The Neumann gap of a polyomino of 22 squares

· · · · A ·
· B C · D ·
E F G H I J
K L M N O ·
P Q R S T ·
· · U V · ·

With ∂ψ/∂n = 0 on the boundary of these 22 unit squares, the continuum −∇² has λ₁ = 0. Bound λ₂. Where is its eigenfunction steepest?

Bounds are rounded outwards (lower ones down, upper ones up). Widths come from the printed bounds.

Let m be the mean of ψ on a square. Over adjacent pairs, Σ(m − m′)² ≤ ∫|∇ψ|², and the variance within the squares is at most ∫|∇ψ|²/π². Adding the variances between and within them gives 1/λ₂ ≤ 1/a + 1/π², where a is the gap of the squares' graph Laplacian.

Dropping BF, EK, FL, HN, IO, PQ, QR, RS, ST and UV leaves a tree. Join every pair of squares by its path. By Cauchy–Schwarz, 22/a is at most the largest total length of the paths through one link.

link | smaller side | sizes | each side's summed distances to it | total length
GM | ABCDEFGHIJ | 10, 12 | 19, 22 | 10×12 + 12×19 + 10×22 = 568
GH | ADHIJ | 5, 17 | 8, 40 | 5×17 + 17×8 + 5×40 = 421
MN | NOSTV | 5, 17 | 6, 40 | 5×17 + 17×6 + 5×40 = 387
HI | ADIJ | 4, 18 | 4, 57 | 4×18 + 18×4 + 4×57 = 372
LM | KLPQ | 4, 18 | 4, 43 | 4×18 + 18×4 + 4×43 = 316
DI | AD | 2, 20 | 1, 76 | 2×20 + 20×1 + 2×76 = 212
KL | KP | 2, 20 | 1, 62 | 2×20 + 20×1 + 2×62 = 184
NO | OT | 2, 20 | 1, 60 | 2×20 + 20×1 + 2×60 = 180
NS | SV | 2, 20 | 1, 60 | 2×20 + 20×1 + 2×60 = 180
CG | BC | 2, 20 | 1, 50 | 2×20 + 20×1 + 2×50 = 160
FG | EF | 2, 20 | 1, 50 | 2×20 + 20×1 + 2×50 = 160
MR | RU | 2, 20 | 1, 48 | 2×20 + 20×1 + 2×48 = 156
AD | A | 1, 21 | 0, 96 | 21 + 96 = 117
KP | P | 1, 21 | 0, 82 | 21 + 82 = 103
OT | T | 1, 21 | 0, 80 | 21 + 80 = 101
SV | V | 1, 21 | 0, 80 | 21 + 80 = 101
IJ | J | 1, 21 | 0, 78 | 21 + 78 = 99
BC | B | 1, 21 | 0, 70 | 21 + 70 = 91
EF | E | 1, 21 | 0, 70 | 21 + 70 = 91
RU | U | 1, 21 | 0, 68 | 21 + 68 = 89
LQ | Q | 1, 21 | 0, 64 | 21 + 64 = 85

So a ≥ 11/284 and λ₂ ≥ 0.0385. The full Laplacian has the diagonal (1, 2, 2, 2, 2, 4, 4, 3, 4, 1, 3, 4, 4, 4, 3, 2, 3, 4, 4, 2, 2, 2). With 0.2 taken off it, the pivots are 0.800, 1.80, 1.24, 0.550, 1.80, 2.44, 2.14, 2.33, 1.55, 0.156, 2.04, 2.24, 1.99, 1.10, −12.2, 1.14, 0.866, 1.71, 3.40, 0.827, 0.795, 0.160. Only O's is negative, so a > 0.2 and λ₂ ≥ 0.196. From above, try a bilinear ψ with these corner values:

  ·   ·   ·   ·  24  24   ·
  ·  −7  −6  −5  21  21   ·
−10  −8  −6  −2  11  15  14
−10  −9  −6   0   5  10  15
−10  −9  −6  −2   2   4   ·
−10  −9  −5  −3   0   2   ·
  ·   ·  −4  −3  −2   ·   ·

Summed from A to V, ∫|∇ψ|² = (54 + 16 + 60 + 424 + 16 + 40 + 160 + 574 + 304 + 84 + 6 + 54 + 160 + 160 + 204 + 6 + 76 + 58 + 88 + 48 + 16 + 34)/6 = 1321/3, ∫ψ² = (18252 + 1648 + 840 + 10612 + 3088 + 1912 + 520 + 712 + 3934 + 6594 + 3252 + 2052 + 520 + 136 + 1092 + 3252 + 1930 + 604 + 64 + 168 + 514 + 160)/36 = 15464/9 and ∫ψ = −4. Without its mean, ψ gives λ₂ ≤ 0.257. On triangles of diameter h, Crouzeix–Raviart elements with Liu's correction, and conforming linear ones, give these lower and upper bounds:

h | edges | lower | upper | width/upper | time
1 | 145 | 0.210 | 0.259 | 19% | 10 ms
1/2 | 554 | 0.224 | 0.243 | 7.8% | 30 ms
1/4 | 2164 | 0.2299 | 0.2372 | 3.1% | 50 ms
1/8 | 8552 | 0.2320 | 0.2349 | 1.2% | 0.5 s (also bounding λ₃ to λ₆)

As the last mesh also gives λ₃ ≥ 0.449, the level is simple. An accurate trial state spends these percentages of its kinetic energy in each square, uncertified:

 ·  ·  ·  ·  2  ·
 ·  1  2  · 16  ·
<1  2  7 19 16  2
<1  2  5  7  7  ·
<1  2  3  3  2  ·
 ·  ·  1  1  ·  ·

D, H and I take 51% of it, on 14% of the area.